Temple and Schur bounds for Ni₃Cu as a cubane

Sites 1, 3, 4 are Ni²⁺ (s = 1); site 2 is Cu²⁺ (s = 1/2). H = Σ J Sᵢ·Sⱼ over 6 bonds (model values, cm⁻¹):
J = 70 on 1–2
J = 60 on 2–3, 2–4
J = 8 on 1–3, 1–4
J = 6 on 3–4
Bound E(S), the lowest energy of total spin S, and find the ground state's spin.

Bounds are rounded outwards (lower ones down, upper ones up), and the squared elements w and the terms of Schur's sum are rounded up. Errors and differences come from the printed numbers.

With S(…) summing spins, H is H₀ = 6 S₃·S₄ + 8 S₁·S(3,4) + 60 S(1,3,4)·S₂ plus V = 10 S₁·S₂. If S(3,4) and S(1,3,4) have spins a and b, H₀ has Kambe's levels ε = −a(a+1) − 26 b(b+1) + 30 S(S+1) − 42.5. Also 10 S₁·S₂ ≥ −10×(1/2)×(1 + 1) = −10.

By Weyl, a sector's nth level is at least its nth ε − 10; ρ is this bound for n = 2. Its first Kambe state has ⟨H⟩ = η ≥ E, where each bond of V adds J × projection factors × the dot product of the groups it joins. V's squared elements w to other states follow from 6j symbols, and only nonzero ones are listed. Temple gives E ≥ η − Σw/(ρ − η) if η < ρ. The Schur complement gives E ≥ L if L < ρ and Σ w/(ε − 10 − L) ≤ η − L.

S = 5/2, 3 multiplets: (a, b) = (2, 3) at ε = −98, (2, 2) at 58, (1, 2) at 62.
  η = −98 + 10×(1/3)×(−2) = −314/3, between −104.66667 and −104.66666, and ρ = 48.
  To (2, 2) at 58: w = 10²×7/18 < 38.889
  Temple: E ≥ −104.66667 − 38.889/152.66666 ≥ −104.922.
  Schur: L = −104.921 works, as 38.889/152.921 ≤ 0.25431 ≤ 0.25433.

S = 3/2, 5 multiplets: (a, b) = (2, 2) at ε = −92, (1, 2) at −88, (2, 1) at 12, (1, 1) at 16, …
  η = −92 + 10×(1/6)×(−3/2) = −94.5, and ρ = −98.
  To (2, 1) at 12: w = 10²×9/16 = 56.25
  Temple fails, as η ≥ ρ.
  Schur: L = −98.001 works, as 56.25/100.001 ≤ 0.5625 ≤ 3.501. Only L < ρ stops L from rising, although V doesn't couple the first state to the second.

Diagonalization certifies −104.902974 ≤ E(5/2) ≤ −104.902973. Errors from that upper end, relative to η − E ≈ −104.66666 + 104.902973 = 0.236313, with Schur and Ritz keeping the lowest Kambe states exactly:
  Weyl: ≥ −108 (1311%)
  Temple: ≥ −104.922 (8.1%)
  1 state: ≥ −104.921 (7.6%), ≤ −104.66666 (100%)
  2 states: ≥ −104.902974 (<0.01%), ≤ −104.902973 (<0.01%)
Second-order perturbation theory, −104.66666 − 38.889/156 ≈ −104.916, is too low by 5.5% of η − E.

For other spins Weyl gives E(1/2) ≥ −88 from (2, 1), E(7/2) ≥ 102 from (2, 3). So S = 5/2 is lowest, by between −98.001 + 104.902973 = 6.901973 and −94.5 + 104.902974 = 10.402974 cm⁻¹.